Matching powers in a factorization for a particle on the 3-sphere

(a) A particle on the unit 3-sphere has H = −∇² + V with V = (5/2) cos θ − (11/4) cos²θ + cos³θ − (1/4) cos⁴θ (ħ²/2m = 1), where θ is the angle from a pole. E₀ is its lowest energy. Choose the factorization so as to cancel as much of V as possible. Does it give E₀ exactly?
(b) As in (a), with V = (3/2) cos θ − 4 cos²θ + 2 cos³θ − cos⁴θ.

Bounds are rounded outwards (lower ones down, upper ones up). Gaps and percentages come from the rounded numbers as printed.

(a) The ground state has no node, so work among functions of θ alone. Here ∇²ψ = ψ″ + 2ψ′ cot θ, with weight sin²θ. With c = cos θ ∈ [−1, 1], V = −c⁴/4 + c³ − 11c²/4 + 5c/2.

For real W(θ), integrating ‖ψ′ + Wψ‖² by parts gives H = A†A + U, with A = d/dθ + W and U = V + div W − W², where div W = W′ + 2W cot θ. As A†A ≥ 0, E₀ ≥ inf U, and a number lies under U if the difference can be written with no negative term. Take W = (ac + b) sin θ, and cancel the coefficients in U of
  c⁴: a² − 1/4 = 0, take a = 1/2
  c³: 2ab + 1 = b + 1 = 0, so b = −1

With W = (c/2 − 1) sin θ,
  div W = 2c² − 3c − 1/2 and W² = −c⁴/4 + c³ − 3c²/4 − c + 1
  U = c/2 − 3/2
  U + 2 = c/2 + 1/2 = (1/2)(c + 1) ≥ 0
so E₀ ≥ −2, though not with equality, as U isn't constant.

It pays to cancel less. For W = (9c/20 − 9/8) sin θ,
  div W = 9c²/5 − 27c/8 − 9/20 and W² = −81c⁴/400 + 81c³/80 − 1701c²/1600 − 81c/80 + 81/64
  U = −19c⁴/400 − c³/80 + 181c²/1600 + 11c/80 − 549/320
  U + 71/40 = (c + 1)[(c + 1/2)²(33/400 − 19c/400) + (3c/400 + 31/800)] ≥ 0
so E₀ ≥ −71/40 = −1.775.

Upper bound. The mean energy of any trial state is at least E₀. Take ψ = 1 − c, so that ψ′ = sin θ. Averaging over the normalized measure, ⟨cⁿ⁺²⟩/⟨cⁿ⟩ = (n + 1)/(n + 4) and odd moments vanish, so ⟨c²⟩ = 1/4, ⟨c⁴⟩ = 1/8 and ⟨c⁶⟩ = 5/64. Then
  norm = ⟨c² − 2c + 1⟩ = 1/4 + 1 = 5/4
  kinetic = ⟨−c² + 1⟩ = −1/4 + 1 = 3/4
  potential = ⟨−c⁶/4 + 3c⁵/2 − 5c⁴ + 9c³ − 31c²/4 + 5c/2⟩ = −5/256 − 5/8 − 31/16 = −661/256
and E₀ ≤ (3/4 − 661/256)/(5/4) = −469/320 < −1.465.

A more flexible state does better. Take ψ = 1 − 3c/2 + c², so that ψ′ = (3/2 − 2c) sin θ. With ⟨c⁸⟩ = 7/128 as well,
  norm = ⟨c⁴ − 3c³ + 17c²/4 − 3c + 1⟩ = 1/8 + 17/16 + 1 = 35/16
  kinetic = ⟨−4c⁴ + 6c³ + 7c²/4 − 6c + 9/4⟩ = −1/2 + 7/16 + 9/4 = 35/16
  potential = ⟨−c⁸/4 + 7c⁷/4 − 109c⁶/16 + 63c⁵/4 − 359c⁴/16 + 159c³/8 − 41c²/4 + 5c/2⟩ = −7/512 − 545/1024 − 359/128 − 41/16 = −6055/1024
and E₀ ≤ (35/16 − 6055/1024)/(35/16) = −109/64 < −1.703.

So −1.775 ≤ E₀ ≤ −1.703, a gap of 1.5% of the zero-point energy (4.75). Numerically (uncertified) E₀ ≈ −1.7481. On the same scale the lower bounds −2.000 and −1.775 miss it by 5.3% and 0.57%, and the upper bounds −1.465 and −1.703 by 6.0% and 0.95%.

(b) With c = cos θ ∈ [−1, 1], V = −c⁴ + 2c³ − 4c² + 3c/2.

Take W = (ac + b) sin θ, and cancel the coefficients in U of
  c⁴: a² − 1 = 0, take a = 1
  c³: 2ab + 2 = 2b + 2 = 0, so b = −1

With W = (c − 1) sin θ,
  div W = 4c² − 3c − 1 and W² = −c⁴ + 2c³ − 2c + 1
  U = c/2 − 2
  U + 5/2 = c/2 + 1/2 = (1/2)(c + 1) ≥ 0
so E₀ ≥ −5/2 = −2.5, though not with equality, as U isn't constant.

It pays to cancel less. For W = (11c/12 − 7/6) sin θ,
  div W = 11c²/3 − 7c/2 − 11/12 and W² = −121c⁴/144 + 77c³/36 − 25c²/48 − 77c/36 + 49/36
  U = −23c⁴/144 − 5c³/36 + 3c²/16 + 5c/36 − 41/18
  U + 37/16 = (c + 1/3)²[(1 − c)(23c/144 + 83/432) + 5/144] + (37/3888 − 17c/1944) ≥ 0
so E₀ ≥ −37/16 > −2.313.

Upper bound. Take ψ = 1 − c, so that ψ′ = sin θ. Averaging over the normalized measure, ⟨cⁿ⁺²⟩/⟨cⁿ⟩ = (n + 1)/(n + 4) and odd moments vanish, so ⟨c²⟩ = 1/4, ⟨c⁴⟩ = 1/8 and ⟨c⁶⟩ = 5/64. Then
  norm = ⟨c² − 2c + 1⟩ = 1/4 + 1 = 5/4
  kinetic = ⟨−c² + 1⟩ = −1/4 + 1 = 3/4
  potential = ⟨−c⁶ + 4c⁵ − 9c⁴ + 23c³/2 − 7c² + 3c/2⟩ = −5/64 − 9/8 − 7/4 = −189/64
and E₀ ≤ (3/4 − 189/64)/(5/4) = −141/80 < −1.762.

A more flexible state does better. Take ψ = 1 − 2c + 2c², so that ψ′ = (2 − 4c) sin θ. With ⟨c⁸⟩ = 7/128 as well,
  norm = ⟨4c⁴ − 8c³ + 8c² − 4c + 1⟩ = 1/2 + 2 + 1 = 7/2
  kinetic = ⟨−16c⁴ + 16c³ + 12c² − 16c + 4⟩ = −2 + 3 + 4 = 5
  potential = ⟨−4c⁸ + 16c⁷ − 40c⁶ + 58c⁵ − 53c⁴ + 30c³ − 10c² + 3c/2⟩ = −7/32 − 25/8 − 53/8 − 5/2 = −399/32
and E₀ ≤ (5 − 399/32)/(7/2) = −239/112 < −2.133.

So −2.313 ≤ E₀ ≤ −2.133, a gap of 2.9% of the zero-point energy (6.23). Numerically (uncertified) E₀ ≈ −2.2702. On the same scale the lower bounds −2.500 and −2.313 miss it by 3.7% and 0.69%, and the upper bounds −1.762 and −2.133 by 8.2% and 2.2%.